7 repelling beads joined by 9 springs

Classical beads a to g move in three dimensions. Each of the springs ab, ac, ag, bc, bd, de, df, ef, fg has the energy r²/2, and each of the 21 pairs of beads adds −ln r, r being their distance. Springs can cross. Enclose the lowest energy E₀.

Bounds are rounded outwards (lower ones down, upper ones up), the best c down, and energies in other dimensions up. Gaps come from the printed bounds.

For any w > 0, −ln r ≥ m(w) − wr²/2 with m = (1 + ln w)/2, and equality at w = 1/r². Giving each pair a weight w leaves Σ m(w) plus a quadratic form in the positions, with the matrix Ω = L − L(w), where L is the springs' graph Laplacian and L(w) that of the weights. So Ω ⪰ 0 proves E₀ ≥ Σ m(w).

Equal weights. The degrees are 3, 3, 2, 3, 2, 3, 2, and det(λ − L) = λ(λ − 3)(λ² − 6λ + 7)(λ³ − 9λ² + 23λ − 13). Its lowest nonzero root, 0.7857, must cover the eigenvalue 7w of L(w), so w = 0.1122 (rounded down) and E₀ ≥ −12.47.

Paths. There are 9, 9, 3 pairs at graph distances D = 1, 2, 3. Try w = c/D². By Cauchy–Schwarz a pair's r² is at most D times the sum of r² along a shortest path, so it loads each spring there by c/D, shared equally among such paths. The loads, divided by c, are
bd: 1 + 4/2 + 2/3 = 3.6667
ag fg: 1 + 3/2 + 1/3 = 2.8333
ab df: 1 + 2/2 + (1/2)/3 = 2.1667
bc de: 1 + 1/2 + (3/2)/3 = 2
ac ef: 1 + 1/2 + (1/2)/3 = 1.6667
Loads up to 1 keep Ω ⪰ 0, so c ≈ 0.2727. The unrounded c gives m ≈ −0.1496, −0.8428, −1.2483 and E₀ ≥ −12.68. Testing Ω directly allows c = 0.4008, for −8.64.

Free weights. E is convex in the Gram matrix of the beads, so its minimum in 6 dimensions is easy to find, and its unrounded distances give the best w, here rounded down.
pairs | D | r | w | m
ab df | 1 | 1.260 | 0.629 | 0.2682
ac ef | 1 | 1.274 | 0.616 | 0.2577
ag fg | 1 | 1.765 | 0.321 | −0.0682
bc de | 1 | 1.390 | 0.517 | 0.1701
bd | 1 | 2.118 | 0.222 | −0.2525
ad bf | 2 | 2.849 | 0.123 | −0.5478
af | 2 | 3.081 | 0.105 | −0.6269
be cd | 2 | 3.494 | 0.0818 | −0.7517
bg dg | 2 | 2.286 | 0.191 | −0.3277
cg eg | 2 | 3.007 | 0.11 | −0.6036
ae cf | 3 | 4.071 | 0.0603 | −0.9042
ce | 3 | 4.853 | 0.0424 | −1.0803
Ω has the diagonal 1.146, 1.236, 0.573, 1.236, 0.573, 1.146, 0.756, and exact elimination finds only the positive pivots 1.15, 1.12, 0.113, 0.05, 0.08, 0.006. So E₀ ≥ −6.975. Weights of 14 digits (<0.01 s) give −6.955342, and with the best of 150 descents in 3D,
−6.955342 ≤ E₀ ≤ −6.955341.

Relative to the spring energy, which the virial theorem fixes at 10.5, the gap is 53% with equal weights, 55% with paths, 16% with the best c and under 0.0001% with free weights. The relaxed optimum spans 2 dimensions (numerically), with Σx² = 18.8, 3.57 along its principal axes. In a ground state the form ½ Σ Ω_ij x_i·x_j of the 14-digit weights can't exceed their gap, 1×10⁻⁶. Past its lowest 3, the eigenvalues of that Ω exceed 0.95, so the squared distances from a plane sum to at most 3×10⁻⁶. In 1D the best found is −5.461.